Two-photon Rabi model with a Stark term and a Kerr term: bounds on ⟨σz⟩

A doublet (σz = ±1, σ₊ = σ₋† = |↑⟩⟨↓|) couples to an untruncated oscillator a. In units of a's quantum,
H = a†a + 0.5σz + 0.25σz a†a + 0.05a†²a² + 0.3(a² + a†²)(σ₊ + σ₋).
Enclose ⟨σz⟩ in the lowest of the states that H connects to |1,↓⟩ (one quantum).

Bounds are rounded outwards (lower ones down, upper ones up), and pivots are rounded down. Widths come from the printed numbers.

a²σ₊ annihilates |1,↓⟩, and a†²σ₊ and a†²σ₋ alternately generate |1,↓⟩, |3,↑⟩, |5,↓⟩, |7,↑⟩, |9,↓⟩, …. In this chain d(n) = ⟨n|H|n⟩ and β(n) = ⟨n−1|H|n⟩², counting sites from 0.
|4j+1,↓⟩: d(2j) = (4j+1) − 0.5 − 0.25(4j+1) + 0.05(4j+1)(4j) = 0.8j² + 3.2j + 0.25, β(2j) = 0.09(4j+1)(4j).
|4j+3,↑⟩: d(2j+1) = (4j+3) + 0.5 + 0.25(4j+3) + 0.05(4j+3)(4j+2) = 0.8j² + 6j + 4.55, β(2j+1) = 0.09(4j+3)(4j+2).
Thus d = 0.25, 4.55, 4.25, 11.35, 9.85, 19.75, 17.05, 29.75, … and β = 0, 0.54, 1.8, 3.78, 6.48, 9.9, 14.04, 18.9, ….

The lowest state is a trial state for H + εσz, whose lowest level therefore obeys E(ε) ≤ E(0) + ε⟨σz⟩. So E(0) is needed from above, and E(±ε) from below. The state ψ = (100, −19, 7, −1) has Σψ² = 10411 and Σdψ² = 2500 + 1642.55 + 208.25 + 11.35 = 4362.15, and the links subtract 2(1900√0.54 + 133√1.8 + 7√3.78) ≥ 3176.5, so ⟨H⟩ ≤ (4362.15 − 3176.5)/10411 ≤ 0.1139. Its own value of σz, (−10000 + 361 − 49 + 1)/10411 ≈ −0.930, is no bound.

For ε = 0.05, d(2j) = 0.8j² + 3.2j + 0.2 and d(2j+1) = 0.8j² + 6j + 4.6. For any weight q > 0, a link can lower the energy by at most qψ(n)² + (β/q)ψ(n−1)², by a completed square. So H ≥ diag R, with R(n) = d(n) − q(n) − β(n+1)/q(n+1) and q(0) = 0. The weights q(2j) = 0.625(4j+1) and q(2j+1) = 1.25(4j+3) give, for n ≥ 1,
R(2j) = 0.8j² + 3.2j + 0.2 − 0.625(4j+1) − 0.072(4j+2) = 0.8j² + 0.412j − 0.569,
R(2j+1) = 0.8j² + 6j + 4.6 − 1.25(4j+3) − 0.144(4j+4) = 0.8j² + 0.424j + 0.274.
Beyond site 3, R(n) ≥ R(4) = 3.455 ≥ x = 0.0667, so there the pivots of H − x, eliminated inwards by p(n) = d(n) − x − β(n+1)/p(n+1), are at least q(n). From q(4) = 5.625, rounding down:
p(3): 11.3333 − 6.48/5.625 → 10.1813
p(2): 4.1333 − 3.78/10.1813 → 3.762
p(1): 4.5333 − 1.8/3.762 → 4.0548
p(0): 0.1333 − 0.54/4.0548 → 0.0001
All are positive, so E(0.05) ≥ 0.0667.

For ε = −0.05, d(2j) = 0.8j² + 3.2j + 0.3 and d(2j+1) = 0.8j² + 6j + 4.5. The same q gives R(2j) = 0.8j² + 0.412j − 0.469 and R(2j+1) = 0.8j² + 0.424j + 0.174. Beyond site 3, R(n) ≥ R(4) = 3.555 ≥ x = 0.16, and from q(4) = 5.625:
p(3): 11.14 − 6.48/5.625 → 9.988
p(2): 4.14 − 3.78/9.988 → 3.7615
p(1): 4.34 − 1.8/3.7615 → 3.8614
p(0): 0.14 − 0.54/3.8614 → 0.0001
So E(−0.05) ≥ 0.16.

Hence ⟨σz⟩ ≥ (0.0667 − 0.1139)/0.05 = −0.944 and ⟨σz⟩ ≤ (0.1139 − 0.16)/0.05 = −0.922. With more digits in the energies:
last site kept | ε | lower | upper | width/range of σz
1 | ±0.1 | −1.11 | −0.75 | 0.18
1 | ±0.01 | −2.70 | 0.84 | 1.8
1 | ±0.001 | −18.6 | 16.8 | 18
3 | ±0.1 | −0.9380 | −0.9284 | 0.0048
3 | ±0.01 | −0.950 | −0.916 | 0.017
3 | ±0.001 | −1.10 | −0.77 | 0.17
7 | ±0.1 | −0.9365 | −0.9301 | 0.0032
7 | ±0.01 | −0.93374 | −0.93310 | 3.2e-4
7 | ±0.001 | −0.933453 | −0.933388 | 3.3e-5

The curvature −E″(0) ≈ 0.063 adds about 0.063|ε| to the width at small ε, while errors in the energies are divided by |ε|. From the row with last site 7 and ε = ±0.001, −0.933453 ≤ ⟨σz⟩ ≤ −0.933388.